Ising chain, with J₁, J₃, K, L and h

An infinite chain has spins σ = ±1. The energy is the sum over i of w = J₁σᵢ₋₁σᵢ + J₃σᵢ₋₃σᵢ + Kσᵢ₋₃σᵢ₋₁σᵢ + Lσᵢ₋₄σᵢ₋₃σᵢ₋₁σᵢ − hσᵢ. Bound the least energy per site, E₀, over all sequences, for (J₁, J₃, K, L, h) = (3, 5, −7, 7, 20) and (1, −1, 2, 2, 1).

A sequence is a walk v → v′ on 16 states, the last four symbols, and w(x) is the cost of appending x. For any function u, u(v′) − u(v) telescopes, so E₀ ≥ min [w + u(v′) − u(v)] over all steps. Any cycle's mean cost is an upper bound, and the best u reaches the minimum mean cycle.

For (3, 5, −7, 7, 20), no step is cheaper than appending + to −−+−, so E₀ ≥ −3 − 5 − 7 − 7 − 20 = −42. Howard's policy iteration chooses one step p from each state, at first the cheapest. It keeps the best cycle, reroutes the states that miss it, and solves u(v) = w − (cycle mean) + u(v′) along p. The next round takes the steps of least w + u(v′). The table gives each round's p, after rerouting, and its u.

v | w(+) | w(−) | p₁ | u₁ | p₂ | u₂ | p₃ | u₃
++++ | −12 | 12 | + | 0 | − | 0 | − | 0
+++− | −18 | 18 | + | −30 | + | −180/7 | + | −180/7
++−+ | −12 | 12 | + | −24 | − | −150/7 | − | −150/7
++−− | −18 | 18 | + | −26 | + | −208/7 | + | −208/7
+−++ | −22 | 22 | + | −24 | + | −144/7 | + | −144/7
+−+− | −28 | 28 | + | −54 | + | −330/7 | + | −330/7
+−−+ | −22 | 22 | + | −20 | − | −178/7 | − | −178/7
+−−− | −28 | 28 | + | −22 | + | −376/7 | + | −376/7
−+++ | −26 | 26 | + | −14 | + | −86/7 | + | −86/7
−++− | −4 | 4 | + | −16 | + | −82/7 | − | −12
−+−+ | −26 | 26 | + | −38 | + | −230/7 | + | −230/7
−+−− | −4 | 4 | + | −12 | + | −110/7 | − | −36
−−++ | −8 | 8 | + | −10 | + | −46/7 | + | −46/7
−−+− | −42 | 42 | + | −68 | + | −428/7 | + | −428/7
−−−+ | −8 | 8 | + | −6 | − | −276/7 | − | −276/7
−−−− | −42 | 42 | + | −36 | + | −474/7 | + | −474/7

Gaps are relative to the full range of the energy per site, from the minimum to the maximum mean cycle, 390/7.
Round 1: repeating (+) gives E₀ ≤ −12. The worst step, −−−+ → −−+−, gives E₀ ≥ 8 − 68 + 6 = −54, a gap of 75%.
Round 2: repeating (−+−++++) gives E₀ ≤ −96/7. The worst step, −+−− → +−−−, gives E₀ ≥ 4 − 376/7 + 110/7 = −34, a gap of 36%.
Round 3: repeating (−+−++++) gives E₀ ≤ −96/7. Take u = u₃. Then no excess Δ = w + u(v′) − u(v) + 96/7 is negative:

v | u | Δ(+) | Δ(−)
++++ | 0 | 12/7 | 0
+++− | −180/7 | 0 | 194/7
++−+ | −150/7 | 18/7 | 0
++−− | −208/7 | 0 | 54/7
+−++ | −144/7 | 0 | 310/7
+−+− | −330/7 | 0 | 370/7
+−−+ | −178/7 | 74/7 | 0
+−−− | −376/7 | 0 | 194/7
−+++ | −86/7 | 0 | 184/7
−++− | −12 | 2/7 | 0
−+−+ | −230/7 | 0 | 178/7
−+−− | −36 | 142/7 | 0
−−++ | −46/7 | 0 | 114/7
−−+− | −428/7 | 0 | 566/7
−−−+ | −276/7 | 270/7 | 0
−−−− | −474/7 | 0 | 390/7

Δ vanishes along +−+− → −+−+ → +−++ → −+++ → ++++ → +++− → ++−+ → +−+−, which repeats (++++−+−), so E₀ = (−J₁ − J₃ − K − 5L − 3h)/7 = −96/7. No other cycle ties. A cheapest fault, …(++++−+−) +++++−+− (++++−+−)…, pays 12/7 on ++++ → ++++. Now vary h ≥ 0 alone. As E₀ is concave, certificates at the crossings and limits (not shown) prove the whole table.

a ground state | E₀ | range
(++−−−+−) | (h − 64)/7 | 0 ≤ h ≤ 25/4
(++++−−−+−) | (−68 − h)/9 | 25/4 ≤ h ≤ 38/5
(++++−+−) | (−36 − 3h)/7 | 38/5 ≤ h ≤ 23
(+) | 8 − h | h ≥ 23

For (1, −1, 2, 2, 1), no step is cheaper than appending + to +++−, so E₀ ≥ −1 − 1 − 2 − 2 − 1 = −7.

v | w(+) | w(−) | p₁ | u₁ | p₂ | u₂
++++ | 3 | −3 | − | −14/3 | − | 0
+++− | −7 | 7 | + | −13/3 | + | 1/4
++−+ | 3 | −3 | − | 0 | − | 9/2
++−− | −7 | 7 | + | −10/3 | + | 1
+−++ | −3 | 3 | + | −10/3 | + | 3/2
+−+− | 3 | −3 | − | 1/3 | − | 19/4
+−−+ | −3 | 3 | + | 1 | + | 21/4
+−−− | 3 | −3 | − | 3 | − | 33/4
−+++ | −1 | 1 | + | −3 | + | 7/4
−++− | −3 | 3 | + | −1/3 | + | 17/4
−+−+ | −1 | 1 | + | −5/3 | + | 13/4
−+−− | −3 | 3 | + | 2/3 | + | 5
−−++ | 1 | −1 | − | 4/3 | + | 11/2
−−+− | −1 | 1 | + | 0 | + | 5
−−−+ | 1 | −1 | − | 5/3 | − | 27/4
−−−− | −1 | 1 | + | 10/3 | + | 17/2

Gaps are relative to the full range, 73/12.
Round 1: repeating (−−++−+) gives E₀ ≤ −8/3. The worst step, −−++ → −+++, gives E₀ ≥ 1 − 3 − 4/3 = −10/3, a gap of 11%.
Round 2: repeating (−+−−++++) gives E₀ ≤ −11/4. Take u = u₂. Then no excess Δ = w + u(v′) − u(v) + 11/4 is negative:

v | u | Δ(+) | Δ(−)
++++ | 0 | 23/4 | 0
+++− | 1/4 | 0 | 21/2
++−+ | 9/2 | 11/4 | 0
++−− | 1 | 0 | 17
+−++ | 3/2 | 0 | 17/2
+−+− | 19/4 | 17/4 | 0
+−−+ | 21/4 | 0 | 11/2
+−−− | 33/4 | 17/4 | 0
−+++ | 7/4 | 0 | 9/4
−++− | 17/4 | 0 | 5/2
−+−+ | 13/4 | 0 | 21/4
−+−− | 5 | 0 | 9
−−++ | 11/2 | 0 | 1/2
−−+− | 5 | 0 | 15/4
−−−+ | 27/4 | 5/2 | 0
−−−− | 17/2 | 0 | 15/4

Δ vanishes along −+−− → +−−+ → −−++ → −+++ → ++++ → +++− → ++−+ → +−+− → −+−−, which repeats (++++−+−−), so E₀ = (−3K − 2L − h)/4 = −11/4. No other cycle ties. A cheapest fault, …(++++−+−−) ++−+−− (++++−+−−)…, pays 1/2 on −−++ → −++−. Now vary K alone.

a ground state | E₀ | range
(++−−−+−) | (7K − 1)/7 | K ≤ −25/7
(++−−+−) | (2K − 4)/3 | −25/7 ≤ K ≤ −1
(++−−) | −2 | −1 ≤ K ≤ 1
(++++−+−−) | (−5 − 3K)/4 | 1 ≤ K ≤ 23/7
(+++−+−−) | (−3 − 7K)/7 | K ≥ 23/7